Consistent marginals for the spin-½ Heisenberg ladder with unequal legs, and with a field along z and a field along x

Each cell n ∈ ℤ has spins aₙ and bₙ of length ½ (ħ = 1), and

H = Σₙ [aₙ·aₙ₊₁ + 0.5 bₙ·bₙ₊₁ − 2 aₙ·bₙ − 0.5 (aᶻₙ + bᶻₙ + aˣₙ + bˣₙ)].

Bound the ground-state energy per cell, e, by requiring a cluster's density matrix to look translation invariant.

Gaps and percentages come from the printed, rounded numbers, unless stated otherwise.

On the consecutive sites a₁, b₁, a₂, b₂, a₃ (written a₁…a₃), sharing each term equally among its copies gives

K = (1/2) (a₁·a₂ + a₂·a₃ + b₁·b₂) − a₁·b₁ − a₂·b₂ − (1/6) (aᶻ₁ + aᶻ₂ + aᶻ₃ + aˣ₁ + aˣ₂ + aˣ₃) − (1/4) (bᶻ₁ + bᶻ₂ + bˣ₁ + bˣ₂),

whose translates add up to H. The lowest of the 32 levels of K is −1.327802. So e ≥ −1.3279 (bounds are verified and rounded outwards). Averaged over translations, the true state has the same reduced density matrix (marginal) on a₁b₁a₂ and a₂b₂a₃, and minimizing ⟨K⟩ under that condition raises the bound to −1.2486. To see what matters, each row below requires one more operator to have the same mean on all its copies in the cluster. Each was picked for its gain and simplicity, from up to 13 tried at that step.

operator | copies' means in the previous optimal density matrix | e ≥ | part of the full gain so far | lost if only this row is dropped (from unrounded values)
aᶻₙ | 0.19, −0.10, 0.19 | −1.3175 | 13% | 40%
aˣₙ | 0.27, −0.16, 0.27 | −1.2866 | 52% | 42%
aᶻₙbˣₙ | −0.068, −0.011 | −1.2771 | 64% | 5%
aₙ·bₙ | 0.235, 0.224 | −1.2735 | 69% | 9%
aᶻₙbˣₙaᶻₙ₊₁ | −0.021, 0.006 | −1.2665 | 77% | 8%
aˣₙbᶻₙaˣₙ₊₁ | −0.022, 0.007 | −1.2616 | 84% | 8%
aʸₙbʸₙ | 0.124, 0.093 | −1.2581 | 88% | 5%

The multipliers of these conditions add terms that cancel between translates. Rounded, they give the certificate

K′ = 0.5 a₁·a₂ + 0.5 a₂·a₃ + 0.5 b₁·b₂ − 0.05 a₁·b₁ − 1.95 a₂·b₂ − 0.1 aᶻ₁ − 0.3 aᶻ₂ − 0.1 aᶻ₃ − 0.25 bᶻ₁ − 0.25 bᶻ₂ − 0.1 aˣ₁ − 0.3 aˣ₂ − 0.1 aˣ₃ − 0.25 bˣ₁ − 0.25 bˣ₂ − 0.2 aᶻ₁bˣ₁ + 0.2 aᶻ₂bˣ₂ − 0.4 aᶻ₁bˣ₁aᶻ₂ + 0.4 aᶻ₂bˣ₂aᶻ₃ − 0.35 aˣ₁bᶻ₁aˣ₂ + 0.35 aˣ₂bᶻ₂aˣ₃ + 0.15 aʸ₁bʸ₁ − 0.15 aʸ₂bʸ₂.

The lowest of the 32 levels of K′ is −1.2616. So e ≥ −1.2616. The last row's −1.2581 uses the multipliers before rounding, and the full −1.2486 uses all the conditions, in separate certificates.

Matrix-product states of bond dimension χ give e ≤ −1.111 (χ = 2), −1.161 (χ = 4), −1.164 (χ = 8) and −1.165 (χ = 16 to 32). The best product state found has −1.049, so the correlation energy is about 0.116. The table's three lower bounds impose no condition, equal means for the terms of H, and equal marginals. The gap from the third to −1.165 is given relative to the correlation energy.

best cluster tried of each length | states | no condition | terms of H | marginals | gap | time
a₁…b₂ | 16 | −1.396 | −1.396 | −1.396 | 199% | 0.02 s
a₁…a₃ | 32 | −1.3279 | −1.279 | −1.2486 | 72% | 0.03 s
a₁…b₃ | 64 | −1.364 | −1.243 | −1.228 | 54% | 0.06 s
a₁…a₄ | 128 | −1.261 | −1.207 | −1.195 | 26% | 0.4 s
b₁…a₅ | 256 | −1.242 | −1.206 | −1.187 | 19% | 4 s

Hence −1.187 ≤ e ≤ −1.165. The lower bound comes from the marginals on b₁…a₅, by a separate certificate that is not printed. On b₁…a₅, operators outside H close 46% of the gap left at −1.206.

uncertified mean (a selection) | optimum on 5 spins | on 8 | trial state
aₙ·aₙ₊₁ | −0.409 | −0.351 | −0.327
bₙ·bₙ₊₁ | −0.475 | −0.272 | −0.244
aₙ·bₙ | 0.230 | 0.236 | 0.237
aᶻₙ | 0.069 | 0.090 | 0.097
bᶻₙ | 0.073 | 0.138 | 0.145
aˣₙ | 0.069 | 0.090 | 0.097
bˣₙ | 0.073 | 0.138 | 0.145
aᶻₙbˣₙ | −0.041 | −0.036 | −0.032

The optimum has entropy 0.76 bits on a₁…a₃ but 1.70 on a₁b₁a₂, a drop that no translation-invariant state can have. On b₁…a₅ the drop is 0.66 bits.

With coefficient g on O = aˣₙ + bˣₙ, equal marginals within a₁…a₄ and freshly optimized trial states with χ ≤ 16 give:

g | e ≥ | e ≤ | product state | gap | ⟨O⟩ at the optimum | in the trial state
−0.25 | −1.153 | −1.120 | −0.984 | 24% | 0.109 | 0.114
−0.5 | −1.195 | −1.165 | −1.049 | 26% | 0.238 | 0.242
−0.75 | −1.274 | −1.243 | −1.156 | 36% | 0.373 | 0.390
−1 | −1.384 | −1.361 | −1.303 | 40% | 0.552 | 0.549
−1.5 | −1.7161 | −1.7083 | −1.7064 | 411% | 0.694 | 0.862